Critical couplings of the well e^(−r) + 10e^(−8r), from Birman–Schwinger traces

In the continuum in three dimensions, H = −∇² − g v(r) (ħ = 1, mass ½), with v(r) = e^(−r) + 10e^(−8r). Bound states with ℓ = 0 appear at couplings g₁ < g₂ < …. Bound the first two from the sums Tₙ = Σⱼ gⱼ⁻ⁿ, then repeat for v multiplied by e^(−r) and for v multiplied by r.

Bounds are rounded outwards (lower ones down, upper ones up). Percentages come from the printed numbers.

At zero energy the reduced radial function obeys f″ = −g v f. Starting from f(∞) = 1, it is regular when the Jost function D(g) = f(0) vanishes. In f = Σ(−g)ⁿfₙ, with f₀ = 1, each fₙ₊₁ is v fₙ integrated twice from infinity. With D = Σ(−g)ⁿdₙ:

v f₀ = e^(−r) + 10e^(−8r)
f₁ = e^(−r) + 5e^(−8r)/32
d₁ = 1 + 5/32 = 37/32 = 1.15625
v f₁ = e^(−2r) + 325e^(−9r)/32 + 25e^(−16r)/16
f₂ = e^(−2r)/4 + 325e^(−9r)/2592 + 25e^(−16r)/4096
d₂ = 1/4 + 325/2592 + 25/4096 = 126569/331776 ≈ 0.3814893
v f₂ = e^(−3r)/4 + 6805e^(−10r)/2592 + 418025e^(−17r)/331776 + 125e^(−24r)/2048
f₃ = e^(−3r)/36 + 1361e^(−10r)/51840 + 418025e^(−17r)/95883264 + 125e^(−24r)/1179648
d₃ = 1/36 + 1361/51840 + 418025/95883264 + 125/1179648 ≈ 0.05849733
d₄ ≈ 0.005143489, d₅ ≈ 0.0002922801, d₆ ≈ 0.00001159846

Decimals are shown rounded, and later steps use unrounded values. D is the determinant Π(1 − g/gⱼ) of a positive kernel, so T₁ = d₁, T₂ = d₁T₁ − 2d₂, and so on by Newton's identities:

T₂ = 1369/1024 − 126569/165888 = 95209/165888 ≈ 0.5739354
T₃ = 3522733/5308416 − 4683053/10616832 + 897426361/5113774080 ≈ 0.3980078
T₄ ≈ 0.4601965 − 0.2189502 + 0.06763754 − 0.02057396 ≈ 0.2883099
T₅ ≈ 0.2106105, T₆ ≈ 0.1541300

Positivity means Tₙ^(−1/n) < g₁ < Tₙ₋₁/Tₙ. By Bonferroni's inequalities, the first zero of D cut off at order n is a lower bound for odd n and an upper one for even n. A validated node count gives 1.36572592 < g₁ < 1.36572593, and brackets give each printed bound's relative error, from the middle of that interval.

n | Tₙ^(−1/n) | Tₙ₋₁/Tₙ | zero at order n
1 | 0.86 (37%) | none | 0.86 (37%)
2 | 1.319 (3.4%) | 2.02 (48%) | none
3 | 1.3594 (0.46%) | 1.443 (5.7%) | 1.328 (2.8%)
4 | 1.3646 (0.082%) | 1.381 (1.1%) | 1.3692 (0.25%)
5 | 1.36553 (0.014%) | 1.3690 (0.24%) | 1.36554 (0.014%)
6 | 1.365690 (0.0026%) | 1.36645 (0.053%) | 1.3657334 (0.00055%)

Four traces also define a 2×2 Ritz problem, (T₁ − gT₂)(T₃ − gT₄) = (T₂ − gT₃)², or g² − 14.86007g + 18.52344 = 0. Its roots G₁ ≈ 1.373469 and G₂ ≈ 13.487 give g₁ ≤ 1.3735, 2.0 times closer than T₃/T₄, and g₂ ≤ 13.49. Taking G₂⁻⁴ ≈ 0.0000302 out of T₄ raises that trace's bound from 1.364693 to g₁ ≥ 1.364729, which removes 3.5% of its error. Taking G₁⁻² ≈ 0.53011 out of T₂ gives g₂ ≥ 4.77, which is 19% below the node count's g₂ ≈ 5.8853.

For v multiplied by e^(−r):
v f₀ = e^(−2r) + 10e^(−9r)
f₁ = e^(−2r)/4 + 10e^(−9r)/81
d₁ = 1/4 + 10/81 = 121/324 ≈ 0.3734568
v f₁ = e^(−4r)/4 + 425e^(−11r)/162 + 100e^(−18r)/81
f₂ = e^(−4r)/64 + 425e^(−11r)/19602 + 25e^(−18r)/6561
d₂ = 1/64 + 425/19602 + 25/6561 = 2089081/50808384 ≈ 0.04111686
v f₂ = e^(−6r)/64 + 55805e^(−13r)/313632 + 175150e^(−20r)/793881 + 250e^(−27r)/6561
f₃ = e^(−6r)/2304 + 55805e^(−13r)/53003808 + 3503e^(−20r)/6351048 + 250e^(−27r)/4782969
d₃ = 1/2304 + 55805/53003808 + 3503/6351048 + 250/4782969 ≈ 0.002090708
d₄ ≈ 0.00006066768
T₂ = 14641/104976 − 2089081/25404192 = 1454041/25404192 ≈ 0.05723626
T₃ = 1454041/68024448 − 2089081/136048896 + 4758940715/758744692992 ≈ 0.01229203
T₄ ≈ 0.0045905405 − 0.0023533752 + 0.0007807891 − 0.0002426707 ≈ 0.002775284
Then g² − 42.93825g + 169.5545 = 0, so 4.3570 ≤ g₁ ≤ 4.400 and, from T₂, 13.3 ≤ g₂ ≤ 38.6.

For v multiplied by r:
v f₀ = r e^(−r) + 10r e^(−8r)
f₁ = (2 + r)e^(−r) + (5/128 + 5r/32)e^(−8r)
d₁ = 2 + 5/128 = 261/128 ≈ 2.039063
v f₁ = (2r + r²)e^(−2r) + (2565r/128 + 325r²/32)e^(−9r) + (25r/64 + 25r²/16)e^(−16r)
f₂ = (7/8 + r + r²/4)e^(−2r) + (8995/139968 + 28285r/93312 + 325r²/2592)e^(−9r) + (175/524288 + 25r/8192 + 25r²/4096)e^(−16r)
d₂ = 7/8 + 8995/139968 + 175/524288 ≈ 0.9395985
d₃ ≈ 0.1885230, d₄ ≈ 0.02113326
T₂ = 68121/16384 − 1077360389/573308928 ≈ 2.278579
T₃ ≈ 4.646165 − 1.915900 + 0.5655689 ≈ 3.295834
T₄ ≈ 6.720411 − 2.140949 + 0.3844101 − 0.08453303 ≈ 4.879339
Then g² − 9.550087g + 5.983786 = 0, so 0.67284 ≤ g₁ ≤ 0.6742 and, from T₂, 3.57 ≤ g₂ ≤ 8.88.

In these two cases node counts give g₁ ≈ 4.3625 and 0.67295, and g₂ ≈ 16.338 and 4.2039, so g₂/g₁ goes from 4.31 to 3.75 and 6.25. Bargmann's 1/T₁ now falls short of g₁ by 39% and 27%, and T₂^(−1/2) by 4.2% and 1.6%.